Making a bootstrap see the offset charge of a loop of three Josephson junctions

Superconducting islands 1 and 2 and the ground, 0, are joined by the junctions 1–0 (area 0.75), 1–2 (area 0.5, flux phase π) and 2–0. A junction of the default area, 1, has capacitance C and Josephson energy 0.5, in units of e²/2C. A further capacitance 0.5C joins each of 1–0 and 2–0. H = 4(n − g)ᵀc⁻¹(n − g) + V, where c is the capacitance matrix in units of C, nⱼ = −i ∂/∂φⱼ counts Cooper pairs, with no cut-off, the offset charges are g = (0.5, 0.5), and
  V = −0.375 cos φ₁ − 0.5 cos φ₂ + 0.25 cos(φ₁ − φ₂).
Bound the ground energy E₀.

Bounds, including those on the charging energy, ε and the shift, are rounded outwards (lower ones down, upper ones up). Gaps and percentages come from the printed numbers.

Here c = [1.75, −0.5; −0.5, 2], so the charging energy at g = 0 is (32n₁² + 16n₁n₂ + 28n₂²)/13. With the offsets it is (32n₁² + 16n₁n₂ + 28n₂² − 40n₁ − 36n₂ + 19)/13. With uⱼ = exp(iφⱼ), n − g has the same commutators as n, so squares alone can't prove more than the ground energy at g = 0. But charges are integers, which makes each of these products P nonnegative:
  n₁(n₁ − 1), n₂(n₂ − 1), (n₁ + n₂ − 1)(n₁ + n₂ − 2), (n₁ − n₂)(n₁ − n₂ − 1)

Subtracting
  1.8n₁(n₁ − 1) + 1.4n₂(n₂ − 1)
leaves the charging energy (43n₁² + 80n₁n₂ + 49n₂² − 83n₁ − 89n₂ + 95)/65, which is at least 0.8 for all real n. Its offset can only raise the energy, so E₀ ≥ 0.8 + min ε, where ε is the local energy of any exp F under (43n₁² + 80n₁n₂ + 49n₂²)/65 + V. Take
  F = 0.33 cos φ₁ + 0.42 cos φ₂ − 0.31 cos(φ₁ − φ₂)
  ∂₁F = −0.33 sin φ₁ + 0.31 sin(φ₁ − φ₂)
  ∂₂F = −0.42 sin φ₂ − 0.31 sin(φ₁ − φ₂)
  ε = (−144795 − 180264 cos φ₁ − 232262 cos φ₂ + 46827 cos 2φ₁ + 110880 cos(φ₁ + φ₂) + 139720 cos(φ₁ − φ₂) + 86436 cos 2φ₂ − 6138 cos(2φ₁ − φ₂) − 23436 cos(φ₁ − 2φ₂) + 11532 cos(2φ₁ − 2φ₂))/1300000
A sum of squares proves ε ≥ −0.28, so E₀ ≥ 0.52. On the charge states (0, 0), (0, 1), (0, 2), (1, 0), (1, 1),
  H = [19/13, −0.25, 0, −0.1875, 0; −0.25, 11/13, −0.25, 0.125, −0.1875; 0, −0.25, 59/13, 0, 0.125; −0.1875, 0.125, 0, 11/13, −0.25; 0, −0.1875, 0.125, −0.25, 19/13],
and the vector (0.26, 1, 0.06, −0.28, 0.15) gives E₀ ≤ 0.704.

Level L imposes ⟨O†O⟩ ≥ 0 on products of up to L of V's exponentials, or up to L − 1 and one charge, and ⟨O†PO⟩ ≥ 0 on products of up to L − 1. The duals are checked exactly. The gap is the distance to the best upper bound, relative to the shift E₀(g) − E₀(0) ≈ 0.775.

L | free moments | lower bound without P | with P | gap | seconds
1 | 20 | −0.15 | 0.54 | 0.19 | 0.03
2 | 98 | −0.0854 | 0.6692 | 0.027 | 0.4
3 | 248 | −0.0848 | 0.6834 | 0.0083 | 7

A trial state with all |nⱼ| ≤ 15 gives E₀ ≤ 0.6898. At g = 0, the last bound without P and a similar trial state put E₀(0) in [−0.0848, −0.0847], so the shift lies in [0.7681, 0.7746]. At level 2 the heaviest term with P is about 1.4 O†PO, with P = n₂(n₂ − 1) and O ≈ 1 − 0.1u₂ − 0.1u₂⁻¹, rounded to tenths and without any smaller terms.

kept at level 2 (selected cases) | lower bound | part of the full gain
no P | −0.0854 | 0%
only ⟨P⟩ ≥ 0 | 0.5978 | 90.5%
only single islands' P | 0.6692 | 100%
only P = n₁(n₁ − 1) | 0.3695 | 60.3%
only P = n₂(n₂ − 1) | 0.2464 | 44.0%
only P = (n₁ + n₂ − 1)(n₁ + n₂ − 2) | −0.0854 | 0%
everything | 0.6692 | 100%

The last optimum without P has ⟨n⟩ = g, and its least ⟨P⟩ is ⟨n₁(n₁ − 1)⟩ = −0.24, which no integer charge allows.

As the first offset varies, with the products P shifted to follow it:

g₁ | E₀, from level 2 and a trial state
0 | [0.25968, 0.26008]
0.1 | [0.27579, 0.27628]
0.2 | [0.32540, 0.32612]
0.3 | [0.4110, 0.4122]
0.4 | [0.5339, 0.5361]